The three lowest ³P° levels of C⁴⁺, with the nucleus screened at κ = 0.1

Two electrons move in continuous space around a fixed nucleus of charge 6. In atomic units,
H = p₁²/2 + p₂²/2 − 6exp(−0.1r₁)/r₁ − 6exp(−0.1r₂)/r₂ + 1/r₁₂.
The ³P° sector has L = 1, odd parity and antisymmetry in the positions of 1 and 2. Its continuum starts at E∞, the screened 1s energy of C⁵⁺. Enclose its lowest levels E₁ ≤ E₂ ≤ E₃, relative to the binding energies Bₖ = E∞ − Eₖ, taking the bound on E₄ from a homotopy.

Bounds and the final ranges are rounded outwards (lower ends down, upper ends up), but Ritz values along the path to the nearest. Gaps, shortfalls and margins come from the printed numbers, unless stated otherwise.

The start. Dropping 1/r₁₂ leaves H(0), two electrons in −6exp(−0.1r)/r. Counting nodes in interval arithmetic gives −17.40741852 ≤ E∞ ≤ −17.40741851. Every other orbital lies above −4.0, and twice that exceeds E∞, so below E∞ one electron stays in 1s. Screening raises a level by between 0 and 0.6:
orbital | Coulomb | screened ≥ | Coulomb + 0.6
2p | −4.50000 | −3.92425 | −3.90000
3p | −2.00000 | −1.45817 | −1.40000
4p | −1.12500 | −0.62670 | −0.52500
5p | −0.72000 | −0.27216 | −0.12000
6p | −0.50000 | −0.10711 | 0.10000
7p | −0.36735 | −0.03184 | 0.23265
Adding E∞, the lowest ³P° levels of H(0) are at least −21.3317 (1s2p), −18.8656 (1s3p), −18.0342 (1s4p), −17.6796 (1s5p), −17.5146 (1s6p) and −17.4393 (1s7p).

The homotopy. H(t) = H(0) + t/r₁₂ increases with t, so a lower bound on a level holds for all later t. Each step picks a t at which level j is still under the known bound ρ on level j + 1, and bounds level j by Temple's inequality, Eⱼ ≥ ⟨H⟩ − σ²/(ρ − ⟨H⟩), for a function of 138 terms with variance σ². It starts from H(0)'s level 6, and rounds each bound down:
t | known | ⟨H(t)⟩ | σ² | new
0.605 | E₆ ≥ −17.4393 | −17.44063 | 2.24e-6 | E₅ ≥ −17.4424
1 | E₅ ≥ −17.4424 | −17.49069 | 1.08e-5 | E₄ ≥ −17.491
So the index falls from 6 to 4, and that level's Ritz value at t = 1 is −17.4907.

The lowest Ritz values along the path, in the homotopy's space of 138 terms, with – for those above E∞:
t | E₁ | E₂ | E₃ | E₄ | E₅
0 | −21.3316 | −18.8656 | −18.0341 | −17.6796 | −17.5145
0.25 | −20.9985 | −18.7138 | −17.9499 | −17.6282 | −17.4823
0.5 | −20.6747 | −18.5676 | −17.8692 | −17.5796 | −17.4524
0.75 | −20.3608 | −18.4269 | −17.7921 | −17.5337 | −17.4251
1 | −20.0570 | −18.2918 | −17.7187 | −17.4907 | –

Temple and Lehmann. Take the bound on E₄ as ρ = −17.491. No level lies between E₃ and ρ, so (H − E₃)(H + 17.491) ≥ 0. Any ψ with ⟨H⟩ < −17.491 and variance σ² then gives E₃ ≥ ⟨H⟩ − σ²/(−17.491 − ⟨H⟩). Temple's bound uses the third Rayleigh–Ritz function, and Lehmann's the function that maximizes the right-hand side, among
ψ = [w₂P(Ω) + w₁P(Ω − 2)] exp(−6r₁ − 1.6r₂) + w₂P(Ω − 2) exp(−9r₁ − 9r₂) − (1 ↔ 2),
where wⱼ = xⱼ + iyⱼ, and each P(n) is any polynomial of degree n in r₁, r₂, r₁₂ (absent for n < 0). The table gives the Ritz upper bound, that function's variance, the two lower bounds, and the gap from Lehmann to Ritz.
Ω | terms | Ritz | σ² | Temple | Lehmann | gap/B₃ | seconds
1 | 4 | −0.97 | 149 | – | – | – | 0.04
2 | 12 | −17.539 | 0.788 | −34 | −18.34 | 2.6 | 0.1
3 | 28 | −17.693 | 0.227 | −18.9 | −17.82 | 0.41 | 0.3
4 | 55 | −17.7154 | 0.0445 | −17.92 | −17.7251 | 0.031 | 0.6
5 | 96 | −17.7183 | 0.00768 | −17.753 | −17.7196 | 0.0042 | 2
6 | 154 | −17.71870 | 0.00103 | −17.7233 | −17.71882 | 3.9e-4 | 4
Up to Ω = 1 the Ritz value exceeds −17.491, so no lower bound is given. Interval arithmetic certifies −17.71882 ≤ E₃ ≤ −17.71870, and the upper bound gives the scale B₃ ≈ 0.3113.

A certificate of 10 terms:
ψ = (1 − 0.84r₂ + 0.047r₁₂ − 0.31r₂² − 0.026r₁₂² + 0.17r₂³ + 0.0066r₂r₁₂²) w₂ exp(−6r₁ − 1.6r₂) + (−0.035 + 0.022r₂) w₁ exp(−6r₁ − 1.6r₂) + (0.64r₁₂) w₂ exp(−9r₁ − 9r₂) − (1 ↔ 2)
has ⟨H⟩ ≈ −17.682 and σ² ≈ 0.0312. Subtracting 0.0312/0.191 gives E₃ ≥ −17.85, which is 0.42 B₃ short of the upper bound. Refitting without each term in turn, with unrounded coefficients, multiplies the shortfall by 3.3, 2.0, 1.2, 1.8, 1.2, 5.0, 1.2, 1.4, 1.2, 1.3.

Where the slack in E₃ is. By quadrature, each range of the larger distance holds these shares of the Ritz function's probability and variance:
max(r₁, r₂) | probability at Ω = 5 | σ² at Ω = 2 | σ² at Ω = 5
below 0.08 | < 0.1% | 4.3% | 33.7%
0.08 to 0.6 | 1.9% | 75.7% | 43.1%
0.6 to 5 | 49.6% | 17.7% | 18.8%
5 to 10 | 48.4% | 2.3% | 4.2%
above 10 | 0.1% | < 0.1% | 0.2%

Level 2. The lower bound on E₃, rounded down, now serves as ρ = −17.719, with
ψ = [w₂P(Ω) + w₁P(Ω − 2)] exp(−6r₁ − 2.2r₂) + w₂P(Ω − 2) exp(−9r₁ − 9r₂) − (1 ↔ 2).
Ω | terms | Ritz | σ² | Temple | Lehmann | gap/B₂ | seconds
1 | 4 | −18.05 | 0.766 | −20.4 | −20.1 | 2.3 | 0.03
2 | 12 | −18.26 | 0.276 | −18.78 | −18.37 | 0.12 | 0.1
3 | 28 | −18.29009 | 0.0348 | −18.352 | −18.2966 | 0.0074 | 0.2
4 | 55 | −18.29172 | 0.00387 | −18.2985 | −18.29265 | 0.0011 | 0.5
5 | 96 | −18.291830 | 2.82e-4 | −18.29233 | −18.291923 | 1.1e-4 | 2
6 | 154 | −18.2918353 | 1.88e-5 | −18.291869 | −18.291846 | 1.2e-5 | 4
At Ω = 2, by the unrounded values, Lehmann gives up about 0.014 in ⟨H⟩ to cut σ² from 0.276 to 0.0615. So −18.291846 ≤ E₂ ≤ −18.2918353, and the upper bound gives the scale B₂ ≈ 0.8844.

A certificate of 9 terms:
ψ = (1 − 0.65r₂ + 0.077r₁₂ − 0.14r₁r₂ + 0.14r₁r₁₂ − 0.026r₁₂² − 0.19r₂³ + 0.1r₁r₂² − 0.1r₁r₂r₁₂) w₂ exp(−6r₁ − 2.2r₂) − (1 ↔ 2)
has ⟨H⟩ ≈ −18.2863 and σ² ≈ 0.01455. Subtracting 0.01455/0.5673 gives E₂ ≥ −18.312, which is 0.023 B₂ short of the upper bound. Refitted without each term in turn, the shortfall grows by factors of 29, 10, 2.0, 1.3, 1.3, 1.7, 65, 1.3, 1.3.

Uncertified moments of three trial functions for E₂, where a cusp is the mean logarithmic slope of ψ at contact:
function | Ritz, Ω = 2 | Lehmann, Ω = 2 | Ritz, Ω = 6
⟨r₁⟩ = ⟨r₂⟩ | 1.252 | 1.192 | 1.376
⟨r₁₂⟩ | 2.276 | 2.158 | 2.521
⟨1/r₁₂⟩ | 0.5788 | 0.6310 | 0.5286
cusp in r₁ (Kato's value: −6) | −6.016 | −6.000 | −6.000

Level 1. The lower bound on E₂, rounded down, now serves as ρ = −18.3, with
ψ = [w₂P(Ω) + w₁P(Ω − 2)] exp(−6r₁ − 4.2r₂) + w₂P(Ω − 2) exp(−9r₁ − 9r₂) − (1 ↔ 2).
Ω | terms | Ritz | σ² | Temple | Lehmann | gap/B₁ | seconds
0 | 1 | −18.86 | 12.3 | −41 | −41 | 8.4 | 0.03
1 | 4 | −19.87 | 2.44 | −21.5 | −20.49 | 0.23 | 0.04
2 | 12 | −20.037 | 0.765 | −20.48 | −20.082 | 0.017 | 0.2
3 | 28 | −20.0554 | 0.1014 | −20.114 | −20.0587 | 0.0012 | 0.4
4 | 55 | −20.05695 | 0.00862 | −20.0619 | −20.05717 | 8.3e-5 | 0.8
5 | 96 | −20.057046 | 6.32e-4 | −20.05741 | −20.057065 | 7.2e-6 | 2
6 | 154 | −20.0570512 | 3.61e-5 | −20.057072 | −20.0570530 | 6.8e-7 | 4
At Ω = 2, by the unrounded values, Lehmann gives up about 0.029 in ⟨H⟩ to cut σ² from 0.765 to 0.125. So −20.0570530 ≤ E₁ ≤ −20.0570512, and the upper bound gives the scale B₁ ≈ 2.650.

A certificate of 8 terms:
ψ = (1 + 1.9r₂ + 0.27r₁₂ − 0.39r₁r₂ + 0.41r₁r₁₂ + 2r₂³) w₂ exp(−6r₁ − 4.2r₂) + (−0.068 + 0.15r₁₂) w₁ exp(−6r₁ − 4.2r₂) − (1 ↔ 2)
has ⟨H⟩ ≈ −20.0493 and σ² ≈ 0.0317. Subtracting 0.0317/1.7493 gives E₁ ≥ −20.068, which is 0.0041 B₁ short of the upper bound. Refitted without each term in turn, the shortfall grows by factors of 32, 27, 3.5, 1.6, 1.6, 31, 1.2, 1.4.

What mattered for E₁. With the space at Ω = 5 restricted in one way at a time, the unrounded bounds lie this far from the unrounded Ritz value at Ω = 6, in units of B₁:
restriction | terms | Ritz above | Lehmann below
full space | 96 | 2.0e-6 | 5.1e-6
without exp(−9r₁ − 9r₂) | 76 | 9.7e-6 | 1.8e-5
no r₁₂ in P | 41 | 7.4e-4 | 0.016
even powers of r₁₂ in P | 60 | 4.9e-5 | 0.0041
P linear in r₁₂ | 68 | 1.1e-5 | 4.9e-4
P quadratic in r₁₂ | 84 | 2.2e-6 | 2.7e-5
only the factor w₂ | 76 | 3.7e-6 | 8.6e-6

What the starting level buys:
start at t = 0 | steps in t | E₄ ≥ | margin over E₃'s upper bound, in B₃
E₄ ≥ −17.6796 | none | −17.6796 | 0.13
E₅ ≥ −17.5146 | 0.84 | −17.5206 | 0.64
E₆ ≥ −17.4393 | 0.605, 1 | −17.491 | 0.73

What follows. One unit of energy is about 27.211 eV, and the approximate values come from the lower ends. The last 2 columns show how far each lower bound falls short of the best upper one, divided by that level's scale.
k | Bₖ | ≈ Bₖ in eV | H(0) | Lehmann
1 | 2.6496326 to 2.6496345 | 72.1 | 0.48 | 6.8e-7
2 | 0.8844167 to 0.8844275 | 24.1 | 0.65 | 1.2e-5
3 | 0.31128 to 0.31141 | 8.47 | 1.0 | 3.9e-4
The fourth ³P° level is bound by at most 0.084.